20 spin-polarized electrons on Haldane's sphere at 2l = 53 with V₁ and V₃ repulsion

N = 20 spin-polarized electrons share the 54 orbitals of one Landau level on a sphere, a finite shell with l = 53/2. That is one flux quantum above the value 2l = (5/2) N + 2 of the conjugate Read–Rezayi ν = 2/5 state. With n_m the number of pairs of angular momentum 2l − m (m odd), and Haldane's pseudopotentials V_m as coefficients,
H = n₁ + 0.5 n₃.
Bound the ground-state energy E.

Bounds are rounded outwards (lower ones down, upper ones up), and the certificate's constant down. Gaps come from the printed numbers, and the shares of the excess are rounded to sum to 100%.

The 27 numbers n_m ≥ 0 sum to 190. Spread evenly over the pair states they give 20.65, the mean energy of all 3.2×10¹⁴ states. The occupations 100000001111111000000000000001111111100000000000111100 of the L_z orbitals give E ≤ 12.93. An unrestricted determinant (1 s) gives E ≤ 12.37. Gaps to the best upper bound are given as shares of the 8.28 gained below that mean.

Minimizing ⟨H⟩ over mean n_m, under conditions that every state obeys, bounds E from below. The rank-k density multipole has the square G_k = 20 + 2 Σ R_k(m) n_m ≥ 0, where the 6j symbol in R_k(m) = 54(−1)^m{53/2 53/2 53−m; 53/2 53/2 k} makes it a polynomial in x = (53 − m)(54 − m)/1457.5 − 1: R₁ = x, R₂ = (8745 x² + 6 x − 2915)/5824.
The G_k with k ≤ 4 leave the bound at the trivial 0.
With G₁, …, G₅ alone, the minimum 2.06 has n₁ ≈ 2.07, n₅ ≈ 59.81, n₁₇ ≈ 48.81, n₁₉ ≈ 31.42, n₃₅ ≈ 7.88 and n₃₇ ≈ 40.02, where R₅ ≈ −0.076, −0.200, −0.152, −0.290, 0.421, 0.383 and G₁ = G₂ = G₃ = G₄ = G₅ = 0. Dually, with rounded multipliers, every V_m ≥ 0.1056 + 0.3352 R₁ + 0.4792 R₂ + 0.4986 R₃ + 0.3367 R₄ + 0.1520 R₅, and Σ R_k n_m ≥ −10, so E ≥ 190·0.1056 − 10·1.8017 ≥ 2.04.
With G₁, …, G₆ alone, the minimum 3.04 has n₁ ≈ 3.04, n₅ ≈ 56.54, n₁₅ ≈ 19.92, n₁₇ ≈ 51.57, n₃₁ ≈ 18.88, n₃₃ ≈ 31.44 and n₅₃ ≈ 8.60, where R₆ ≈ −0.268, 0.121, −0.312, −0.271, 0.032, −0.160, 1.000 and G₁ = G₂ = G₃ = G₄ = G₅ = G₆ = 0. Dually, again with rounded multipliers, every V_m ≥ 0.1184 + 0.3399 R₁ + 0.4797 R₂ + 0.4906 R₃ + 0.3739 R₄ + 0.2024 R₅ + 0.0607 R₆, so E ≥ 190·0.1184 − 10·1.9472 ≥ 3.02.
With G₁, …, G₁₀ alone, the minimum 3.19 has n₁ ≈ 3.19, n₅ ≈ 55.89, n₁₅ ≈ 36.21, n₁₇ ≈ 27.79, n₂₅ ≈ 16.81, n₂₇ ≈ 8.73, n₃₅ ≈ 30.13, n₃₇ ≈ 4.90 and n₅₃ ≈ 6.34, where R₁₀ ≈ −0.406, −0.174, −0.239, −0.178, −0.007, −0.218, 0.295, 0.283, 1.000 and G₁ = G₂ = G₃ = G₄ = G₅ = G₆ = G₉ = G₁₀ = 0.
Each row gives the bound, and the multipole that its minimum violates most, both from unrounded n_m.
conditions | E ≥ | gap | worst multipole | time
G_k, k ≤ 4 | 0.00 | 149% | G₅ = −93 | 2 ms
G_k, k ≤ 5 | 2.06 | 125% | G₂₁ = −43 | 4 ms
G_k, k ≤ 6 | 3.04 | 113% | G₃₇ = −32 | 5 ms
G_k, k ≤ 8 | 3.04 | 113% | G₃₇ = −32 | 6 ms
G_k, k ≤ 10 | 3.19 | 111% | G₁₁ = −43 | 10 ms
G_k, k ≤ 12 | 3.50 | 107% | G₂₁ = −40 | 20 ms
G_k, k ≤ 16 | 3.57 | 106% | G₂₂ = −20 | 40 ms
G_k, k ≤ 20 | 3.57 | 106% | G₂₂ = −20 | 80 ms
G_k, k ≤ 28 | 4.38 | 96% | G₄₁ = −5.9 | 0.4 s
G_k, k ≤ 53 | 4.39 | 96% | all ≥ 0 | 1 s

A rounded certificate for the full linear program subtracts
0.1946 G₁ + 0.2408 G₂ + 0.2185 G₃ + 0.1386 G₄ + 0.0654 G₅ + 0.001 G₆ + 0.0206 G₉ + 0.0204 G₁₀ + 0.0229 G₁₁ + 0.0021 G₁₃ + 0.0135 G₁₉ + 0.043 G₂₀ + 0.0519 G₂₁ + 0.0553 G₂₂ + 0.0407 G₂₃ + 0.0212 G₂₄ + 0.0014 G₄₁
from H, leaving the constant −23.03800 and pair energies ≥ 0.14428. So E ≥ 190·0.14428 − 23.03800 ≥ 4.37. The best trial state's excess of 8.00 over that sits, by unrounded values, in n₃ (14%), G₃ (11%), G₄ (11%), G₅ (7%), G₂₂ (7%) and G₂ (7%), with the other 43% in smaller terms. The unrounded certificate, which isn't printed, proves the stronger 4.39.

For cubic O, O†O + OO† has no three-body part, so it constrains the n_m too. Its positivity for O = a†a†a† (T1: 75 blocks up to 9×9, 0.4 s) gives 5.16 (gap 87%). Adding O = a†a†a (T2: 79 blocks up to 27×27, 1 s) gives 8.76 (gap 44%). In all, 8.76 ≤ E ≤ 12.37, with the lower bound from the run with T2, whose own certificate isn't printed.

The mean n_m for m ≤ 19 at each optimum, and the structure factor from all the unrounded n_m (uncertified):
m | x | spread evenly | linear program | + T1, T2 | best trial
1 | 0.89 | 13.94 | 4.39 | 6.06 | 5.00
3 | 0.75 | 13.41 | 0 | 5.41 | 14.72
5 | 0.61 | 12.88 | 45.01 | 29.25 | 18.47
7 | 0.48 | 12.35 | 10.96 | 13.57 | 13.41
9 | 0.36 | 11.82 | 6.39 | 9.62 | 9.17
11 | 0.24 | 11.29 | 0.63 | 7.91 | 8.72
13 | 0.13 | 10.75 | 0 | 6.52 | 10.28
15 | 0.02 | 10.22 | 16.04 | 8.48 | 11.94
17 | −0.09 | 9.69 | 12.76 | 13.81 | 12.34
19 | −0.18 | 9.16 | 24.19 | 13.42 | 11.16
G_k/20 for k = 1, …, 12, linear program: 0, 0, 0, 0, 0, 0, 4.46, 1.58, 0, 0, 0, 0.65.
+ T1, T2: 0.01, 0.04, 0.09, 0.18, 0.34, 0.84, 2.58, 0.98, 0.58, 0.42, 0.41, 0.52.
Best trial: 0.04, 0.11, 0.20, 0.31, 0.43, 0.56, 1.48, 1.46, 0.88, 0.82, 0.86, 0.85.

Adding ⟨H⟩ ≤ 12.37 and extremizing each quantity proves that every ground state has ⟨n₁⟩ ≤ 12.24, 0.04 ≤ ⟨n₃⟩ ≤ 24.74, 1.49 ≤ ⟨G₇⟩ ≤ 62.81 and G₁ ≤ 19.4. As L(L + 1) = 728.75 G₁, its angular momentum is L ≤ 118, out of a possible 340.